Raising a lower bound a few operators at a time: 6 electrons in 5 orbitals of aniline with its C6–H13 bond stretched to 2.05 Å

Aniline (C₆H₇N, SMILES Nc1ccccc1, with its heavy atoms numbered from the left), with its C6–H13 bond stretched from 1.08 to 2.05 Å. Bond lengths in Å: C4–C5, C5–C6 1.39; C6–C7 1.38. We keep 6 electrons in 5 localized RHF/6-31G orbitals, and freeze the other 44. Filled in the mean field: 1 = σ(C5–C6), 2 = sp(N), 3 = π(C4–C5–C6). Empty: 4 = π*(C5–C6–C7), 5 = σ*(C5–C6).

Let a_p and b_p remove an up and a down electron from orbital p, and E_pq = a_p†a_q + b_p†b_q. Then H = Σ h_pq E_pq + ½ Σ (pq|rs) (E_pq E_rs − δ_qr E_ps) is defined by these rounded integrals, with h_pq = h_qp and (pq|rs) = (qp|rs) = (rs|pq). Any others are set to zero. That can drop small repulsion integrals, apart from their mean field, which we add to h. With that and the rounding, this H is only a model of the active space. Energies are in millihartree.
h11 = −2712, h22 = −1668, h33 = −1916, h44 = −1554, h55 = −1509, h12 = −1, h15 = −48, h23 = −9, h24 = 22, h34 = −14
(11|11) = 739, (11|22) = 137, (11|33) = 439, (11|44) = 455, (11|55) = 673, (22|22) = 652, (22|33) = 143, (22|44) = 160, (22|55) = 136, (33|33) = 399, (33|44) = 348, (33|55) = 436, (44|44) = 441, (44|55) = 458, (55|55) = 665
(13|13) = 42, (14|14) = 24, (15|15) = 149, (23|23) = 2, (24|24) = 2, (34|34) = 70, (35|35) = 20, (45|45) = 32
(11|15) = −11, (11|23) = −11, (11|24) = −11, (11|34) = −11, (22|15) = −4, (22|23) = 5, (22|24) = 15, (22|34) = −6, (33|15) = 38, (33|23) = −10, (33|24) = −10, (33|34) = 38, (44|15) = −48, (44|23) = −4, (44|24) = −3, (44|34) = −42, (55|15) = 4, (55|23) = −12, (55|24) = −12
(12|13) = −2, (13|14) = −11, (13|25) = −2, (13|35) = 8, (13|45) = 32, (14|35) = 17, (14|45) = −15, (15|23) = −6, (15|24) = −4, (15|34) = 78, (23|34) = −6, (24|34) = −4, (25|45) = −2

E₀ is the lowest energy of this finite-basis H for 6 electrons with total spin 0. ⟨H⟩ is linear in the moments γ_pq = ⟨E_pq⟩ and Γ(pq|rs) = ⟨E_pq E_rs⟩ − δ_qr γ_ps, the spin-free one- and two-electron reduced density matrices (RDMs). As H is real, we can take the state to be real, with γ_pq = γ_qp and Γ(pq|rs) = Γ(rs|pq) = Γ(qp|sr). Minimizing ⟨H⟩ over all values of the moments that meet a chosen set of necessary conditions is a semidefinite program, and gives a lower bound (the variational 2-RDM method, or bootstrap).

Our operators are the excitations E_pq, the triplet excitations M_pq = √6 b_p†a_q, the singlet pairs S_pq = b_q a_p + b_p a_q, the triplet pairs T_pq = √6 a_q a_p, the hole pairs S† and T†, and c_p = √2 a_p and c†. The square roots only clear fractions. Averaging a state over all directions of its spin leaves γ and Γ unchanged, so we always do so, for trial states too. Then γ and Γ determine the averages of our operators' products. Normal ordering gives
⟨E_pq†E_rs⟩ = δ_pr γ_qs + Γ(qp|rs)
⟨M_pq†M_rs⟩ = 3δ_pr γ_qs − Γ(qp|rs) − 2Γ(qs|rp)
⟨S_pq†S_rs⟩ = Γ(pr|qs) + Γ(ps|qr)

The N-representability conditions that we impose are:
- Sum rules, two for the number of electrons and one for the total spin: Σ γ_pp = 6, Σ_r Γ(pq|rr) = 5γ_pq and Σ_r Γ(pr|rq) = −γ_pq.
- Box bounds: 0 ≤ γ_pp ≤ 2, 0 ≤ Γ(pp|qq) ≤ 4, and any other γ is within ±1 and Γ within ±2.
- ⟨A†A⟩ ≥ 0 for each single operator A above.
- The square O†O has ⟨O†O⟩ ≥ 0 for every real combination O of the operators in a chosen basis, so that their moment matrix ⟨A†B⟩ is positive semidefinite. It has a block for each type of operator, and the constant 1 counts as type E. Complete blocks give the P (S, T), Q (S†, T†) and G (E, M) conditions.

This H is small enough to diagonalize, so we do that first. To make a trial state, we take the main kets of the exact lowest state, and optimize and round their amplitudes. This trial state, which we don't normalize, gives an upper bound. In its kets, pq creates the singlet pair a_p†b_q† + a_q†b_p†, and pp creates a_p†b_p†.
ψ = 1000|11 22 33⟩ − 71|11 22 44⟩ − 59|22 33 55⟩ − 29|15 22 34⟩ − 24|11 22 34⟩ + 14|13 22 45⟩ − 13|22 33 44⟩ − 11|11 22 55⟩ + 8|22 44 55⟩ − 5|11 23 44⟩ − 5|15 22 44⟩ + 2|15 24 33⟩
Its energy is U ≈ −8039.241, and its correlation energy, counted from its first ket, is 25. The orbitals hold 1.99, 2.00, 1.98, 0.02 and 0.01 electrons. By the gap we mean U minus the lower bound, and by a gain or loss a rise or fall of the lower bound. We also solve with complete blocks beforehand, and use that bound and E₀ to judge our progress and decide when to stop.

We start with these operators in the basis:
Complete blocks: S†, T†
The bound is then −8158.2.

At each step we look for single operators or small groups that would rule out the current minimizer, and shortlist them, mainly by cheap estimates that use ψ. We try each candidate by solving again, and keep the one that raises the bound most per operator. Those that we show or work through are picked afterwards: the winner, and a sample that favours large gains and violations. Choices are made before rounding, and ties or very near ties are broken arbitrarily. Gains, losses and computed bounds follow from the rounded gaps, so a very small gain or loss shows as zero. Moments, matrix entries, weights and other diagnostics are each rounded from unrounded values, so they can disagree in the last digits, or show as zero when small. Numbers are computed in floating point unless they are called proved. Proved bounds are rounded outwards, and the windows between them come from the printed numbers, as do percentages. By the minimizer we mean the optimal moments, taken near their analytic centre if they aren't unique.

The dual solution is a certificate: it writes ⟨H⟩ as the bound plus nonnegative terms, such as weighted squares. A term's slack is its value in ψ, so the slacks add up to the gap and show where the bound, or ψ, falls short. In a tight certificate, an operator's square can therefore have a large weight only if the operator nearly annihilates ψ. A certificate's split into squares isn't unique, so squares that we quote in different places can come from different splits.

Step 1. The gap is 119.0. We try 22 candidates, and show 8.
Slack in each block or other part of the certificate, leaving out any that rounds to zero: single operators 2, S† 91, T† 26.
Terms with most slack, taking at most one from each block: the square of S11† + 0.73 S55† + 0.68 S44† + 0.43 S33† + … with weight 19 has 63; the square of T13† − 0.15 T45† − 0.13 T35† − 0.07 T12† + … with weight 197 has 19.
(a) The minimizer has Γ(45|45) = −1.93 (0.00 in ψ; coefficient 32 in ⟨H⟩, counting every term with this moment), Γ(44|44) = 0.02 and Γ(55|55) = 0.03. For O = S44 + S55,
⟨O†O⟩ = 2Γ(44|44) + 2Γ(55|55) + 4Γ(45|45) = 0.04 + 0.06 − 7.72 = −7.62, against 0.05 in ψ.
Adding S44 and S55 gains 52.7.
(b) The minimizer has γ44 = 0.05, γ55 = 0.05 and Γ(45|54) = −0.05. For O = E45 + E54,
⟨O†O⟩ = [γ55 + Γ(45|54)] + [γ44 + Γ(45|54)] + 2Γ(45|45) = 0.00 + 0.00 − 3.86 = −3.86, against 0.04 in ψ.
Adding E45 and E54 gains 53.5.
(c) The minimizer has Γ(44|55) = 0.10. For O = M45 − M54,
⟨O†O⟩ = [3γ55 − 2Γ(44|55) − Γ(45|54)] + [3γ44 − 2Γ(44|55) − Γ(45|54)] + 6Γ(45|45) = 0.00 + 0.00 − 11.58 = −11.58, against 0.1 in ψ.
Adding M45 and M54 gains 53.6.
Gains from other candidates: E34, E44 and E51 → 23.2; M14 and M54 → 7.3; M35 and M54 → 5.2; S15 and S44 → 5.0; S34 and S55 → 5.6.
We keep M45 and M54. Since M54 takes an electron from the nearly empty π*(C5–C6–C7), it nearly annihilates ψ, and its square averages to only 0.040 there. The new certificate has M54 in the square of M45 − 0.23 M54, with weight 20, and its cross terms with M54 supply 28 of the coefficient 32 of Γ(45|45) in ⟨H⟩.

If a square averages to −v at the minimizer, forcing it up to zero should raise the bound by about kv²/2, where k is its stiffness. A new operator often gains more than that, since it allows other squares too. One extra solve gives the stiffness of every square: 1/k = gᵀ(∇²Φ)⁻¹g, where g is the gradient of that average with respect to the independent moments, and Φ = −μ Σ log det is the interior-point solver's barrier, summed over the blocks and scalar inequalities, at the central path's point with μ = gap/200. These estimates can be a poor guide, so we leave them out of a step's table, or its set of worked examples, if that has an estimate far above the gap.

Step 2. The gap is 65.4. We try 22 candidates, and show 10.
The minimizer has Γ(44|55) = 0.10 (0.01 in ψ). For A = M45 and B = M41,
⟨A†A⟩ = 3γ55 − 2Γ(44|55) − Γ(45|54) = 0.001
⟨A†B⟩ = 3γ15 − Γ(14|45) − 2Γ(15|44) = −0.44, ⟨B†B⟩ = 3γ11 − 2Γ(11|44) − Γ(14|41) = 5.77
So O = A + 0.1B has ⟨O†O⟩ = −0.029, against 0.086 in ψ.
Adding M41 would give the enlarged matrix the lowest eigenvalue −0.033, whose eigenvector's square has stiffness 620, which suggests a gain of 0.3. It gains 1.4.
Other candidates:
add | lowest eigenvector of the enlarged matrix | eigenvalue −v | eigenvector's square in ψ | k | kv²/2 | gain
E15, E43 | E15 + 0.3 E43 | −0.13 | 0.10 | 1800 | 15 | 18.9
E15, E43, E55 | 0.9 E15 + 0.5 E55 + 0.3 E43 | −0.20 | 0.090 | 1100 | 22 | 32.2
E34, E44, E51 | 0.8 E34 − 0.5 E44 + 0.3 E51 | −0.22 | 0.091 | 1100 | 27 | 22.7
M13 | 0.6 M54 − 0.6 M13 − 0.5 M45 | −0.017 | 0.057 | 560 | 0.1 | 0.2
M14 | 0.7 M54 + 0.7 M14 + 0.3 M45 | −0.26 | 0.017 | 120 | 4.1 | 5.6
M15, M34, M44 | 0.7 M44 + 0.6 M34 + 0.3 M15 + … | −0.42 | 0.017 | 170 | 15 | 9.1
M34, M44 | 0.7 M44 + 0.7 M34 + … | −0.35 | 0.014 | 130 | 8.0 | 5.8
M35 | 0.8 M45 − 0.6 M35 − 0.08 M54 | −0.26 | 0.023 | 94 | 3.2 | 4.5
S34, S44 | 0.7 S34 − 0.7 S44 | −0.26 | 0.009 | 240 | 8.1 | 6.6
We keep E15, E43 and E55. To see why E15 and E43 go together, note that E15|15 22 34⟩ = 2 E43|11 22 33⟩ and E15|13 22 45⟩ = −E43|11 22 33⟩. In ψ, |15 22 34⟩, |13 22 45⟩ and |11 22 33⟩ have amplitudes −29, 14 and 1000, so they cancel in E15 + 0.072 E43. Its square averages to 0.0071 in ψ, against 0.017 for E15 alone. The new certificate has E43 in the square of E15 + 0.2 E55 + 0.16 E43, with weight 336, and its cross terms with E43 supply 108 of the coefficient 156 of Γ(15|34) in ⟨H⟩.

Step 3. The gap is 33.2. We try 31 candidates, and show 8.
Slack by part: single operators 1.3, E 7.9, M 0.4, S† 18.4, T† 5.2.
Terms with most slack: the square of S11† + 0.58 S33† − 0.52 S15† − 0.39 S34† + … with weight 90 has 8; the square of E15 + 0.2 E55 + 0.16 E43 with weight 336 has 8; the square of T35† − 0.91 T14† − 0.71 T13† + 0.1 T12† + … with weight 29 has 3.6.
(a) The minimizer has Γ(34|55) = −0.09 (0.00 in ψ; coefficient 0 in ⟨H⟩), Γ(35|54) = −0.09 (0.00 in ψ; coefficient 0 in ⟨H⟩), γ55 = 0.034, Γ(33|55) = 0.02, Γ(35|53) = −0.02, Γ(44|55) = 0.05 and Γ(45|54) = −0.01. For O = M45 − 0.9 M35,
⟨O†O⟩ = [3γ55 − 2Γ(44|55) − Γ(45|54)] + 0.81[3γ55 − 2Γ(33|55) − Γ(35|53)] + 1.8[2Γ(34|55) + Γ(35|54)] = 0.01 + 0.07 − 0.49 = −0.41, against 0.038 in ψ.
Adding M35 would give eigenvalue −0.24 and stiffness 99, so we expect 2.9. It gains 2.7.
(b) The minimizer has Γ(15|34) = −0.30 (−0.14 in ψ; coefficient 156 in ⟨H⟩) and Γ(15|43) = −0.02 (0.02 in ψ; coefficient 156 in ⟨H⟩). For A = E15, B = E34, C = E43 and D = E51,
⟨A†A⟩ = γ55 + Γ(15|51) = 0.05
⟨A†B⟩ = Γ(15|43) = −0.02, ⟨B†B⟩ = γ44 + Γ(34|43) = 0.05
⟨A†C⟩ = Γ(15|34) = −0.30, ⟨B†C⟩ = Γ(34|34) = −0.28, ⟨C†C⟩ = γ33 + Γ(34|43) = 1.97
⟨A†D⟩ = Γ(15|15) = −0.25, ⟨B†D⟩ = Γ(15|34) = −0.30, ⟨C†D⟩ = Γ(15|43) = −0.02, ⟨D†D⟩ = γ11 + Γ(15|51) = 1.98
So O = A + B + 0.3C + 0.3D has ⟨O†O⟩ = −0.27, against 0.11 in ψ.
Adding E34 and E51 would give eigenvalue −0.17 and stiffness 1100, so we expect 16. They gain 22.1, and separately they gain 7.4 and 10.2.
Gains from other candidates: E34 → 7.4; E34 and E44 → 10.5; E34, E44 and E51 → 25.0; E51 → 10.2; M14 → 2.6; S15, S34 and S44 → 7.1.
We keep E34 and E51. Note that E15|22 33 55⟩ = E51|11 22 33⟩. These kets have amplitudes −59 and 1000 in ψ, so they cancel in E15 + 0.059 E51. Its square averages to 0.010 in ψ, against 0.017 for E15 alone. The new certificate has E51 in the square of E15 + 0.48 E34 + 0.17 E55 + 0.12 E51 + …, with weight 321, and its cross terms with E51 supply 78 of the coefficient 149 of Γ(15|15) in ⟨H⟩.

Step 4. The gap is 11.05. We try 28 candidates, and show 8.
Terms with most slack: the square of S15† − 0.37 S11† − 0.27 S33† + 0.25 S34† + … with weight 81 has 3.9; the square of E15 + 0.48 E34 + 0.17 E55 + 0.13 E43 + … with weight 321 has 1.5.
(a) The minimizer has Γ(24|55) = 0.023 (0.000 in ψ; coefficient −24 in ⟨H⟩), Γ(24|42) = −0.029 (−0.017 in ψ; coefficient 2 in ⟨H⟩), γ44 = 0.031, γ55 = 0.020 and Γ(55|55) = 0.006. For O = E24 − 0.6 E55,
⟨O†O⟩ = [γ44 + Γ(24|42)] + 0.36[γ55 + Γ(55|55)] − 1.2Γ(24|55) = 0.0020 + 0.0094 − 0.0276 = −0.0162, against 0.0073 in ψ.
Adding E24 would give eigenvalue −0.018 and stiffness 1400, so we expect 0.23. It gains 0.43.
(b) The minimizer has Γ(15|44) = 0.033 (0.005 in ψ; coefficient −96 in ⟨H⟩) and Γ(44|55) = 0.026 (0.006 in ψ). For A = E15, B = E44, C = E55 and D = E51,
⟨A†A⟩ = γ55 + Γ(15|51) = 0.029
⟨A†B⟩ = Γ(15|44) = 0.033, ⟨B†B⟩ = γ44 + Γ(44|44) = 0.048
⟨A†C⟩ = Γ(15|55) = −0.006, ⟨B†C⟩ = Γ(44|55) = 0.026, ⟨C†C⟩ = γ55 + Γ(55|55) = 0.026
⟨A†D⟩ = Γ(15|15) = −0.16, ⟨B†D⟩ = Γ(15|44) = 0.03, ⟨C†D⟩ = γ15 + Γ(15|55) = −0.02, ⟨D†D⟩ = γ11 + Γ(15|51) = 1.99
So O = A − 0.8B + 0.7C + 0.1D has ⟨O†O⟩ = −0.038, against 0.027 in ψ.
Adding E44 would give eigenvalue −0.025 and stiffness 3900, so we expect 1.2. It gains 2.85.
(c) The minimizer has Γ(14|54) = 0.13 (0.00 in ψ; coefficient −30 in ⟨H⟩), Γ(11|44) = 0.04, Γ(14|41) = −0.03, Γ(44|55) = 0.03 and Γ(45|54) = 0.00. For O = M14 + M45,
⟨O†O⟩ = [3γ44 − 2Γ(11|44) − Γ(14|41)] + [3γ55 − 2Γ(44|55) − Γ(45|54)] − 6Γ(14|54) = 0.04 + 0.00 − 0.78 = −0.74, against 0.039 in ψ.
Adding M14 would give eigenvalue −0.37 and stiffness 77, so we expect 5.3. It gains 2.79.
Gains from other candidates: E11 → 0.46; E14 and E45 → 2.74; E22 → 0.37; M31 → 0.11; S15 and S44 → 2.65.
We keep E44, which counts the electrons in π*(C5–C6–C7). The new certificate has E44 in the square of E15 + 0.46 E34 − 0.17 E44 + 0.11 E43 + …, with weight 353, and its cross terms with E44 supply −68 of the coefficient −84 of Γ(34|44) in ⟨H⟩.

Step 5. The gap is 8.20. We try 32 candidates, and show 9.
Slack by part: single operators 0.2, E 0.8, M 0.5, S† 5.7, T† 1.0.
Terms with most slack: the square of S15† − 0.37 S11† + 0.29 S34† − 0.2 S33† + … with weight 92 has 3.5; the square of E15 + 0.49 E34 − 0.16 E44 + 0.12 E43 + … with weight 358 has 0.7.
(a) The minimizer has Γ(14|54) = 0.12 (0.00 in ψ; coefficient −30 in ⟨H⟩), Γ(11|55) = 0.01, Γ(15|51) = 0.01 and Γ(44|44) = 0.01. For O = S15 − S44,
⟨O†O⟩ = [Γ(11|55) + Γ(15|51)] + 2Γ(44|44) − 4Γ(14|54) = 0.02 + 0.02 − 0.48 = −0.44, against 0.032 in ψ.
Adding S15 and S44 would give eigenvalue −0.22 and stiffness 270, so we expect 6.5. They gain 2.42.
(b) The minimizer has γ44 = 0.03, γ55 = 0.02, Γ(14|41) = −0.03 and Γ(45|54) = 0.01. For O = E14 − 0.9 E45,
⟨O†O⟩ = [γ44 + Γ(14|41)] + 0.81[γ55 + Γ(45|54)] − 1.8Γ(14|54) = 0.00 + 0.02 − 0.22 = −0.20, against 0.012 in ψ.
Adding E14 and E45 would give eigenvalue −0.11 and stiffness 370, so we expect 2.2. They gain 2.59, though neither helps alone.
Gains from other candidates: E11 → 0.73; M14 → 2.58; M25 → 0.51; M31 → 0.14; S24, S33 and S44 → 0.46; S24 and S44 → 0.24; S25 and S45 → 0.28.
We keep M14, which moves an electron from π*(C5–C6–C7) to σ(C5–C6) and flips its spin. Since M14 puts an electron into the nearly full σ(C5–C6), it nearly annihilates ψ, and its square averages to only 0.012 there. The new certificate has M14 in the square of M45 − 0.33 M54 + 0.29 M14, with weight 14, and its cross terms with M14 supply −25 of the coefficient −30 of Γ(14|54) in ⟨H⟩.

Step 6. The gap is 5.62. We try 34 candidates, and show 10.
Slack by part: single operators 0.2, E 0.6, M 0.6, S† 3.2, T† 1.0.
Terms with most slack: the square of S34† − 0.62 S11† − 0.34 S33† + 0.28 S15† + … with weight 67 has 1.4; the square of M45 − 0.33 M54 + 0.29 M14 with weight 14 has 0.6; the square of E15 + 0.35 E34 − 0.14 E44 + 0.1 E51 + … with weight 453 has 0.5.
(a) The minimizer has Γ(24|55) = 0.028 (0.000 in ψ; coefficient −24 in ⟨H⟩) and Γ(25|54) = 0.032 (0.000 in ψ; coefficient −4 in ⟨H⟩). For A = M25 and B = M45,
⟨A†A⟩ = 3γ55 − 2Γ(22|55) − Γ(25|52) = 0
⟨A†B⟩ = −2Γ(24|55) − Γ(25|54) = −0.09, ⟨B†B⟩ = 3γ55 − 2Γ(44|55) − Γ(45|54) = 0.01
So O = A + B has ⟨O†O⟩ = −0.17, against 0.026 in ψ.
Adding M25 would give eigenvalue −0.087 and stiffness 130, so we expect 0.49. It gains 0.45.
(b) The minimizer has Γ(44|55) = 0.018 (0.006 in ψ) and Γ(15|43) = 0.024 (0.018 in ψ; coefficient 156 in ⟨H⟩). For A = M45 and B = M31,
⟨A†A⟩ = 3γ55 − 2Γ(44|55) − Γ(45|54) = 0.008
⟨A†B⟩ = −Γ(13|45) − 2Γ(15|43) = −0.028, ⟨B†B⟩ = 3γ11 − 2Γ(11|33) − Γ(13|31) = 0.048
So O = A + 0.5B has ⟨O†O⟩ = −0.0080, against 0.014 in ψ.
Adding M31 would give eigenvalue −0.011 and stiffness 3600, so we expect 0.22. It gains 0.19.
(c) The minimizer has Γ(11|34) = −0.19 (−0.09 in ψ; coefficient −22 in ⟨H⟩) and Γ(34|34) = −0.172 (−0.141 in ψ; coefficient 70 in ⟨H⟩). For A = E34, B = E43, C = E51 and D = E11,
⟨A†A⟩ = γ44 + Γ(34|43) = 0.0283
⟨A†B⟩ = Γ(34|34) = −0.172, ⟨B†B⟩ = γ33 + Γ(34|43) = 1.98
⟨A†C⟩ = Γ(15|34) = −0.148, ⟨B†C⟩ = Γ(15|43) = 0.02, ⟨C†C⟩ = γ11 + Γ(15|51) = 1.99
⟨A†D⟩ = Γ(11|34) = −0.191, ⟨B†D⟩ = Γ(11|34) = −0.19, ⟨C†D⟩ = Γ(11|15) = −0.06, ⟨D†D⟩ = γ11 + Γ(11|11) = 3.96
So O = A + 0.1B + 0.1C + 0.05D has ⟨O†O⟩ = −0.0073, against 0.0066 in ψ.
Adding E11 would give eigenvalue −0.014 and stiffness 4900, so we expect 0.48. It gains 0.86.
Gains from other candidates: the constant → 0.86; E22 → 0.85; E24 → 0.61; E33 → 0.86; M35 → 0.00; S11 and S55 → 0.07; S24, S33 and S44 → 0.39.
We keep E11, which counts the electrons in σ(C5–C6). The sum E11 + E55 counts the electrons in σ(C5–C6) and σ*(C5–C6) together, and that number fluctuates much less than its parts: its variance is 0.0011 in ψ, against 0.020 for E11 alone. The new certificate has E11 in the square of E34 + 0.83 E15 − 0.22 E44 + 0.03 E55 + 0.024 E11 + …, with weight 108.

Step 7. The gap is 4.76. We try 33 candidates, and show 9.
add | eigenvector | −v | in ψ | k | kv²/2 | gain
E24 | 0.7 E24 − 0.5 E55 + 0.4 E44 − 0.1 E15 + … | −0.041 | 0.0084 | 640 | 0.54 | 0.67
E33 | 0.6 E55 − 0.5 E44 + 0.4 E11 − 0.4 E33 + … | −0.0039 | 0.0019 | 3700 | 0.03 | 0.04
E42 | 0.9 E15 + 0.3 E34 − 0.2 E44 − 0.05 E42 + … | −0.0045 | 0.0047 | 19000 | 0.19 | 0.51
M24, M44 | 0.7 M24 − 0.7 M44 + … | −0.084 | 0.0086 | 75 | 0.26 | 0.46
M25 | 0.7 M25 + 0.7 M45 + 0.1 M54 + 0.07 M14 | −0.092 | 0.011 | 130 | 0.55 | 0.49
M31 | 0.9 M45 + 0.4 M31 − 0.3 M54 + 0.07 M14 | −0.0090 | 0.019 | 3100 | 0.13 | 0.14
M35 | 0.7 M35 + 0.7 M54 − 0.1 M45 − 0.04 M14 | −0.075 | 0.026 | 11 | 0.03 | 0.06
S11, S34, S55 | 0.8 S55 − 0.6 S34 + 0.05 S11 | −0.068 | 0.0052 | 24 | 0.06 | 0.11
S25, S45 | 0.7 S25 − 0.7 S45 | −0.044 | 0.010 | 320 | 0.31 | 0.28
We keep E24, which moves an electron from π*(C5–C6–C7) to sp(N). The new certificate has E24 in the square of E24 − 0.88 E34 − 0.38 E15 − 0.1 E51 + …, with weight 38, and its cross terms with E24 supply −7.3 of the coefficient −8 of Γ(15|24) in ⟨H⟩.

Step 8. The gap is 4.09. We try 41 candidates, and show 6.
Terms with most slack: the square of S11† + 0.81 S33† − 0.23 S24† − 0.12 S15† + … with weight 81 has 1.0; the square of M45 − 0.33 M54 + 0.32 M14 with weight 15 has 0.6.
Gains from some candidates: E35 → 0.00; M13 → 0.17; M31 → 0.14; M44 → 0.00; M55 → 0.00; S11 and S55 → 0.03.
A larger group can help where its members can't. So when progress is slow, we may also add many of a block's operators at once, and repeatedly drop those that the certificate needs least. Of the groups along the way that are small enough for one step (never over 14) and keep over 15% of the gain that the pruning starts with, we take the one that gains most per operator. Blocks that are hardly violated or lack fewer than four operators are left out. A dash means that the operators added gain too little to be worth pruning, or that pruning left no such group.
block | lowest eigenvalue if complete | missing operators | gain from all | group left by pruning | its gain | per operator
E | −0.18 | 18 | 1.58 | E14, E35, E53 | 0.62 | 0.21
M | −0.54 | 22 | 0.98 | M13, M15, M31, M43, M51, M53 | 0.77 | 0.13
S | −0.26 | 15 | 0.95 | S11, S13, S15, S33, S44, S45, S55 | 0.83 | 0.12
We keep E14, E35 and E53.

Step 9. The gap is 3.47. We try 28 candidates, and show 7.
Gains from some candidates: the constant → 0.04; E25 → 0.00; E41 → 0.13; E42 → 0.07; M31 → 0.08; S11 and S55 → 0.05; S34 and S55 → 0.01.
We again try pruning whole blocks.
block | lowest eigenvalue if complete | missing operators | gain from all | group left by pruning | its gain | per operator
E | −0.038 | 15 | 0.96 | 1, E13, E31, E41, E45 | 0.71 | 0.14
M | −0.13 | 22 | 1.20 | M15, M25, M31, M34, M35, M41, M43, M51, M53 | 1.10 | 0.12
S | −0.10 | 15 | 0.84 | S11, S15, S33, S44, S55 | 0.72 | 0.14
We keep S11, S15, S33, S44 and S55.

Step 10. The gap is 2.750. We try 29 candidates, and show 6.
Slack by part: single operators 0.07, E 0.69, S 0.14, S† 1.03, T† 0.82.
Terms with most slack: the square of S14† − 0.31 S35† + 0.11 S25† + … with weight 76 has 0.45; the square of T34† − 0.65 T15† − 0.04 T24† + … with weight 79 has 0.42; the square of E15 + 0.25 E34 − 0.12 E44 + 0.09 E51 + … with weight 483 has 0.28.
add | eigenvector | −v | in ψ | k | kv²/2 | gain
E41 | 0.9 E14 + 0.3 E35 + 0.025 E41 + … | −0.0012 | 0.0022 | 120000 | 0.086 | 0.133
E42 | 0.8 E15 + 0.5 E34 − 0.1 E44 − 0.015 E42 + … | −0.00045 | 0.00050 | 390000 | 0.039 | 0.094
M11, M34, M44 | 0.8 M44 − 0.5 M11 + 0.3 M34 | −0.010 | 0.011 | 1800 | 0.090 | 0.116
M25 | 0.8 M25 + 0.5 M54 + 0.3 M45 + 0.1 M14 | −0.029 | 0.010 | 29 | 0.012 | 0.020
M31 | 0.8 M45 + 0.4 M54 + 0.4 M31 + 0.4 M14 | −0.0042 | 0.010 | 990 | 0.009 | 0.013
S24 | 0.8 S55 − 0.6 S24 − 0.1 S44 + 0.06 S11 + … | −0.018 | 0.0062 | 54 | 0.009 | 0.013
We keep E41, which moves an electron from σ(C5–C6) to π*(C5–C6–C7). Note that E14|22 33 44⟩ = E41|11 22 33⟩. These kets have amplitudes −13 and 1000 in ψ, so they cancel in E14 + 0.013 E41. Its square averages to 0.00062 in ψ, against 0.0010 for E14 alone. The new certificate has E41 in the square of E14 + 0.43 E35 + 0.019 E41 + …, with weight 137, and its cross terms with E41 supply 5.1 of the coefficient 24 of Γ(14|14) in ⟨H⟩.

With 20 operators added, the bound is −8041.858 and the gap is 2.617. We stop here to keep the program small.

To judge what completing one block would gain, we can add up kv²/2 over the negative eigenvectors that it would have at the last minimizer:
block | lowest eigenvalue | Σ kv²/2 | gain
E | −0.015 | 0.11 | 0.865
M | −0.036 | 0.56 | 0.922
S | −0.024 | 0.042 | 0.147
T | 0 | 0 | 0.000
Completing every block, which gives all of P, Q and G, would leave a gap of 0.476. Adding the T1 and T2 conditions as well, ⟨O†O + OO†⟩ ≥ 0 for every cubic O, would leave 0.060.

To see which of the first 9 choices still matter, we take each out of the final basis in turn:
operators | gain when added | loss if removed now
M45, M54 | 53.6 | 0.000
E15, E43, E55 | 32.2 | 32.0
E34, E51 | 22.1 | 22.12
E44 | 2.85 | 3.08
M14 | 2.58 | 0.000
E11 | 0.86 | 1.40
E24 | 0.67 | 0.66
E14, E35, E53 | 0.62 | 0.70
S11, S15, S33, S44, S55 | 0.72 | 0.72

The sum-of-squares certificate for the conditions that we chose, rounded to rational numbers and verified in exact arithmetic, proves E₀ ≥ −8041.858. These are some of its main squares:
weight | operator | slack
495 | E15 + 0.32 E34 − 0.12 E44 + 0.09 E51 + … | 0.26
212 | S13† + 0.1 S35† + 0.07 S45† − 0.04 S14† + … | 0.07
181 | S11† + 0.07 S55† + 0.06 S33† − 0.05 S15† + … | 0.17
90 | E34 − 0.18 E24 − 0.12 E44 + 0.09 E43 + … | 0.09
76 | T14† + 0.76 T35† − 0.11 T25† − 0.03 T12† + … | 0.39
17 | S55 − 0.49 S15 + 0.46 S44 + 0.08 S11 + … | 0.09
Note that S13†|15 22 34⟩ = S45†|11 22 33⟩ and S13†|13 22 45⟩ = −2 S45†|11 22 33⟩. In ψ, |15 22 34⟩, |13 22 45⟩ and |11 22 33⟩ have amplitudes −29, 14 and 1000, so they cancel in S13† + 0.057 S45†. Its square averages to 0.00012 in ψ, against 0.0066 for S13† alone.

With the trial state, we have proved −8041.858 ≤ E₀ ≤ −8039.240, a window of 2.618, or 10% of ψ's correlation energy. Our earlier diagonalization gave E₀ ≈ −8039.279, so the lower bound is off by 2.579 and the upper by 0.039.